Ising model on the stuffed kagome lattice, with J₁, J₁′, J₂, J₂′ and J₃′

The infinite stuffed kagome lattice consists of the integer points (x, y), of type A where x and y are both even and B elsewhere, with metric R² = x² + xy + y². Each site has a spin σ = ±1, and H = Σ J σᵢσⱼ, counting each pair once, with couplings labelled by symmetry class.

class | R² | example | pairs per site
1 | 1 | (0,0) to (1,0), A–B | 3/2
1′ | 1 | (1,0) to (0,1), B–B | 3/2
2 | 3 | (0,0) to (1,1), A–B | 3/2
2′ | 3 | (−1,0) to (0,1), B–B | 3/2
3′ | 4 | (0,0) to (2,0), A–A | 3/4

Bound the ground-state energy per site, E₀, for (J₁, J₁′, J₂, J₂′, J₃′) = (8, 1, −2, 1, 2), (8, −3, −1, 4, 5), (−5, 3, 2, −2, −2), (4, −3, −3, −1, 2) and (−12, −12, 1, −9, 13).

With spatial averages C = ⟨σᵢσⱼ⟩, the energy per site is E = (3/2)J₁C₁ + (3/2)J₁′C₁′ + (3/2)J₂C₂ + (3/2)J₂′C₂′ + (3/4)J₃′C₃′. An inequality that holds in every state of a small cluster can be averaged over all the cluster's symmetry images. That makes it a linear constraint on these moments in any configuration, periodic or not. Below, a, b, c, … are the values on a cluster's sites, in order, and brackets give the classes of their pairs. Each step adds a constraint that the last optimum violates, and minimizes E again. The steps were picked from a wider search, with the final certificate known.

For (8, 1, −2, 1, 2), E = 12C₁ + (3/2)C₁′ − 3C₂ + (3/2)C₂′ + (3/2)C₃′. Term by term, E ≥ −39/2 at the moments (C₁, C₁′, C₂, C₂′, C₃′) = (−1, −1, 1, −1, −1).
On the equilateral triangle a (2,0), b (0,1), c (1,2) [ab, ac in class 2; bc in 2′], ⟨(b+c−a)²⟩ = 3 − 4C₂ + 2C₂′ ≥ 1, as the sum is odd, so L₁ = 1 − 2C₂ + C₂′ ≥ 0. It was −2 at the last optimum; now linear programming gives E ≥ −33/2 at (−1, −1, 1, 1, −1).
On the straight row a (0,0), b (1,0), c (2,0) [ab, bc in 1; ac in 3′], (a+b+c)² ≥ 1 gives L₂ = 1 + 2C₁ + C₃′ ≥ 0. It was −2; now E ≥ −27/2 at (−1, −1, 1, 1, 1).
On (0,0), (1,0), (0,1) [ab, ac in 1; bc in 1′], (a+b+c)² ≥ 1 gives L₃ = 1 + 2C₁ + C₁′ ≥ 0. It was −2; now E ≥ −21/2 at (−1, 1, 1, 1, 1).
On (0,0), (1,0), (1,1) [ab in 1; bc in 1′; ac in 2], (a+b−c)² ≥ 1 gives L₄ = 1 + C₁ − C₁′ − C₂ ≥ 0. It was −2; now E ≥ −17/2 at (−2/3, 1/3, 0, −1, 1/3).
On (−1,0), (0,0), (0,1) [ab, bc in 1; ac in 2′], (a+b+c)² ≥ 1 gives L₅ = 1 + 2C₁ + C₂′ ≥ 0. It was −4/3; now E ≥ −15/2 at (−1/2, 0, 1/2, 0, 0).
The certificate is E + 15/2 = (3/4)L₁ + (3/2)L₂ + 3L₃ + (3/2)L₄ + (3/4)L₅, in which no term is negative. From above, a search of periodic cells suggests σ = +1 only at (0,0), (1,1), (2,1), (1,2), (3,2), (2,3), (3,3), with periods (4,0), (0,4) (16-site 2×2 cell). Per cell 18 of 24, 12 of 24, 6 of 24, 12 of 24 and 6 of 12 pairs are antiparallel, which matches the optimum, so E₀ = −15/2.
Relative to the ordering energy (a uniformly random configuration’s energy minus this one’s), 15/2, the gap went 160%, 120%, 80%, 40%, 13%, 0, and dropping one constraint reopens it to 13% (L₁), 20% (L₂), 80% (L₃), 40% (L₄) or 13% (L₅). For general couplings the multipliers are (6J₁′ + 6J₂′ + 3J₃′ − 3J₁ − 9J₂)/16 on L₁, 3J₃′/4 on L₂, (3J₁ + 6J₁′ − 3J₂ − 6J₂′ − 3J₃′)/8 on L₃, (3J₁ − 6J₁′ − 3J₂ − 6J₂′ − 3J₃′)/8 on L₄ and (3J₁ − 6J₁′ + 9J₂ + 18J₂′ − 3J₃′)/16 on L₅. Varying J₃′ alone, the proof holds for 0 ≤ J₃′ ≤ 6. Above 6 the structure is beaten by σ = −1 only at (0,0), (1,1), (1,2), (1,3), with periods (2,0), (−2,4) (8-site cell), with moments (−1/3, −1/3, 1/3, −1/3, −1/3).

For (8, −3, −1, 4, 5), E = 12C₁ − (9/2)C₁′ − (3/2)C₂ + 6C₂′ + (15/4)C₃′. With L₁ to L₅, E ≥ −57/4 at (0, 1, 0, −1, −1).
On (1,0), (−1,1), (0,1) [ac, bc in 1′; ab in 2′], (a+b−c)² ≥ 1 gives L₆ = 1 − 2C₁′ + C₂′ ≥ 0. It was −2; now E ≥ −39/4 at (0, 0, 0, −1, −1).
On (1,−1), (−1,0), (0,1) [all pairs in class 2′], (a+b+c)² ≥ 1 gives L₇ = 1 + 3C₂′ ≥ 0. It was −2; now E ≥ −37/4 at (−1/3, 1/3, 1/3, −1/3, −1/3).
The certificate is E + 37/4 = (3/4)L₁ + (15/4)L₂ + (9/4)L₅ + (9/4)L₆ + (1/4)L₇. Take σ = −1 only at (0,0), (0,1), (1,1), (1,2), with periods (2,0), (−2,4) (8-site cell). Per cell 8 of 12, 4 of 12, 4 of 12, 8 of 12 and 4 of 6 pairs are antiparallel, which matches the optimum, so E₀ = −37/4.
Relative to the ordering energy, 37/4, the gap went 54%, 5.4%, 0, and dropping one constraint reopens it to 38% (L₂), 11% (L₅), 22% (L₆) or 5.4% (L₇). Dropping just L₁ costs nothing. The simpler choice of σ = +1 on type A and σ = −1 on type B has moments (−1, 1, −1, 1, 1), so the certificate's nonzero terms are L₁ = 4 and L₇ = 4, and it lies (3/4)·4 + (1/4)·4 = 4 above the lower bound.

For (−5, 3, 2, −2, −2), E = −(15/2)C₁ + (9/2)C₁′ + 3C₂ − 3C₂′ − (3/2)C₃′. With L₁ to L₇, E ≥ −39/2 at (1, −1, −1, 1, 1).
On the sites of L₃, (b+c−a)² ≥ 1 gives L₈ = 1 − 2C₁ + C₁′ ≥ 0. It was −2; now E ≥ −12 at (0, −1, −1, 1, 1).
On (0,0), (2,0), (0,1) [ac in 1; bc in 2; ab in 3′], (b+c−a)² ≥ 1 gives L₉ = 1 − C₁ + C₂ − C₃′ ≥ 0. It was −1; now E ≥ −21/2 at (0, −1, −1, 1, 0).
On the sites of L₄, (a+b+c)² ≥ 1 gives L₁₀ = 1 + C₁ + C₁′ + C₂ ≥ 0. It was −1; now E ≥ −19/2 at (1/3, −1/3, −1, 1, −1/3).
The certificate is E + 19/2 = (7/2)L₈ + (3/2)L₉ + L₁₀ + (1/2)(1 + C₂) + 3(1 − C₂′). Take σ = −1 only at (0,0), (0,1), (3,1), (0,2), (1,2), with periods (2,2), (−2,4) (12-site √3×√3 cell). Per cell 6 of 18, 12 of 18, 18 of 18, 0 of 18 and 6 of 9 pairs are antiparallel, which matches the optimum, so E₀ = −19/2.
Relative to the ordering energy, 19/2, the gap went 105%, 26%, 11%, 0, and dropping one constraint reopens it to 74% (L₈), 21% (L₉) or 11% (L₁₀). For general couplings the multipliers are (2J₁′ + J₃′ − 2J₁)/4 on L₈, −3J₃′/4 on L₉, (2J₁ + 4J₁′ − J₃′)/4 on L₁₀, (3J₂ + 2J₃′ − J₁ − 2J₁′)/2 on (1 + C₂) and −3J₂′/2 on (1 − C₂′). Varying J₂ alone, the proof holds for J₂ ≥ 5/3.

For (4, −3, −3, −1, 2), E = 6C₁ − (9/2)C₁′ − (9/2)C₂ − (3/2)C₂′ + (3/2)C₃′. With L₁ to L₁₀, E ≥ −15/2 at (0, 1, 0, 1, −1).
On (0,0), (2,0), (0,2) [all pairs in class 3′], (a+b+c)² ≥ 1 gives L₁₁ = 1 + 3C₃′ ≥ 0. It was −2; now E ≥ −7 at (−1/3, 1, −1/3, 1, −1/3).
The certificate is E + 7 = (3/4)L₂ + (9/2)L₄ + (1/4)L₁₁ + (3/2)(1 − C₂′). Take σ = +1 only where x − y ≡ 0 mod 3 (12-site √3×√3 cell). Per cell 12 of 18, 12 of 18, 0 of 18, 0 of 18 and 6 of 9 pairs are antiparallel, and the moments are (−1/3, −1/3, 1, 1, −1/3), so E₀ = −7.
Relative to the ordering energy, 7, the gap went 7.1%, 0, and dropping one constraint reopens it to 14% (L₂), 114% (L₄) or 7.1% (L₁₁). The simpler choice of σ = +1 on type A and σ = −1 on type B has moments (−1, 1, −1, 1, 1), so the certificate's nonzero term is L₁₁ = 4, and it lies (1/4)·4 = 1 above the lower bound.

For (−12, −12, 1, −9, 13), E = −18C₁ − 18C₁′ + (3/2)C₂ − (27/2)C₂′ + (39/4)C₃′. With L₁ to L₁₁, E ≥ −213/4 at (1, 1, −1/3, 1, −1/3).
On the sites of L₂, (a−b+c)² ≥ 1 gives L₁₂ = 1 − 2C₁ + C₃′ ≥ 0. It was −4/3; now E ≥ −169/4 at (1/3, 1, −1, 1, −1/3).
On the sites of L₄, (a−b+c)² ≥ 1 gives L₁₃ = 1 − C₁ − C₁′ + C₂ ≥ 0. It was −4/3; now E ≥ −161/4 at (1/3, 1, 1/3, 1, −1/3).
The certificate is E + 161/4 = (1/2)L₁₁ + (33/4)L₁₂ + (3/2)L₁₃ + (33/2)(1 − C₁′) + (27/2)(1 − C₂′). Take σ = +1 only at (0,0), with periods (2,2), (−2,4) (12-site √3×√3 cell). Per cell 6 of 18, 0 of 18, 6 of 18, 0 of 18 and 6 of 9 pairs are antiparallel, which matches the optimum, so E₀ = −161/4.
Relative to the ordering energy, 161/4, the gap went 32%, 5.0%, 0, and dropping one constraint reopens it to 2.5% (L₁₁), 27% (L₁₂) or 5.0% (L₁₃). As C₂ = 1/3 + (1/6)L₁₁ − (1/2)L₁₂ + L₁₃ − (1 − C₁′), any configuration within ε of E₀ has 1/3 − (2/33)ε ≤ C₂ ≤ 1/3 + (2/3)ε.

The searches whose results were kept took 0.6 s.